Diffusion coefficient of a lattice gas whose particles have two internal states

Each site of an infinite chain is empty (0) or holds one particle, in state X or Y. Strings of adjacent sites change at these rates:
X0 ⇌ 0X: 1 both ways
X ⇌ Y: 1/4 both ways
XX ⇌ YY: 1 both ways
In equilibrium the sites are independent, and 0, X, Y have probabilities 3/5, 1/5, 1/5. Particles are conserved, so there is no gap: if nothing else is conserved, hydrodynamics predicts that a wave of small wave number k relaxes at the rate Dk². Bound the Green–Kubo coefficient D.

Bounds are rounded outwards (lower ones down, upper ones up). Percentages come from the printed bounds, and the one after “at least” is rounded down.

The density is 2/5, and the particle number's variance per site is χ = 6/25. By the Varadhan–Spohn formula, Dχ is the infimum of ΣPc(d + δG)². The sum is over the forward moves, of probability P, rate c and particle displacement d, and δG is the change in any weighted count G of local patterns. G = 0 gives Dχ ≤ (3/25) = 3/25, so D ≤ 1/2.

Upper bounds. Let N count a pattern, with * for any site. Scaling one count optimally removes b²/A, where b = ΣPc·d·δG and A = ΣPc·δG². For G = N(XY) − N(YX), the flux Pc splits by (d, δG), apart from (0, 0), as (0, −1): 27/1250, (0, 1): 27/1250, (1, 0): 48/625, (1, 1): 24/625, (1, 2): 3/625. The distinct gains from a pattern of up to 3 sites that contains no 0, alone or less its mirror image:
G | b | A | D ≤
N(XY) | 3/125 | 33/625 | 0.4546
N(XXY) | 3/625 | 0.02027 | 0.4953
N(XY) − N(YX) | 6/125 | 63/625 | 0.4048
N(XXY) − N(YXX) | 6/625 | 0.03427 | 0.4888
Together, N(XY) − N(YX), N(XYY) − N(YYX) and N(X*Y) − N(Y*X) have A = [[3150,930,−600], [930,1071,690], [−600,690,4350]]/31250 and b = (6/125, 6/625, 0). The weights −A⁻¹b = (−0.598, 0.325, −0.134) remove b·A⁻¹b, and give D ≤ 0.3935.

Lower bounds. Take other reversible rates a, of either sign, on the same moves, such that forward minus backward rates in a window equal h(window less its last site) − h(window less its first). Then ΣPa·δG = 0 for every G, and Cauchy–Schwarz gives Dχ ≥ (ΣPad)²/Σ(Pa²/c).
With each rule padded to 2 sites (an odd extra site goes on the right), take a = 1 for X0→0X, 1 for XX→YX, 1 for XY→YY, −1 for XX→YY, and otherwise 0. Then h = [X], where brackets test a pattern. So Dχ ≥ (3/25)²/(12/25), and D ≥ 1/8.
With each rule padded to 3 sites (an odd extra site goes on the right), take a = 2 for X00→0X0, 2 for X0X→0XX, 2 for X0Y→0XY, 1 for 0XX→0YX, 1 for 0XY→0YY, −1 for XX0→XY0, −1 for YX0→YY0, and otherwise 0. Then h = 2[X*] − [XX] − [XY] + [YX] + [YY]. So Dχ ≥ (6/25)²/(108/125), and D ≥ 5/18.

Optimizing over all patterns, or all such rates, within a window:
sites | independent choices of a | D ≥ | D ≤ | seconds
2 | 1 | 0.1250 | 0.4048 | <0.01
3 | 3 | 0.2777 | 0.3879 | 0.01
4 | 10 | 0.3223 | 0.3828 | 0.2
5 | 28 | 0.3653 | 0.3816 | 0.8
6 | 87 | 0.3717 | – | 0.8

So 0.3717 ≤ D ≤ 0.3816, a width of 2.6% of the upper bound. The uncorrelated estimate G = 0 is too high by at least 31%. With the same rates at other densities (a on 5 sites, G on 4):
density | bound from G = 0 | D ≥ | D ≤
2/29 | 0.5000 | 0.4631 | 0.4697
2/11 | 0.5000 | 0.4184 | 0.4314
2/3 | 0.5000 | 0.3318 | 0.3478
6/7 | 0.5000 | 0.3180 | 0.3307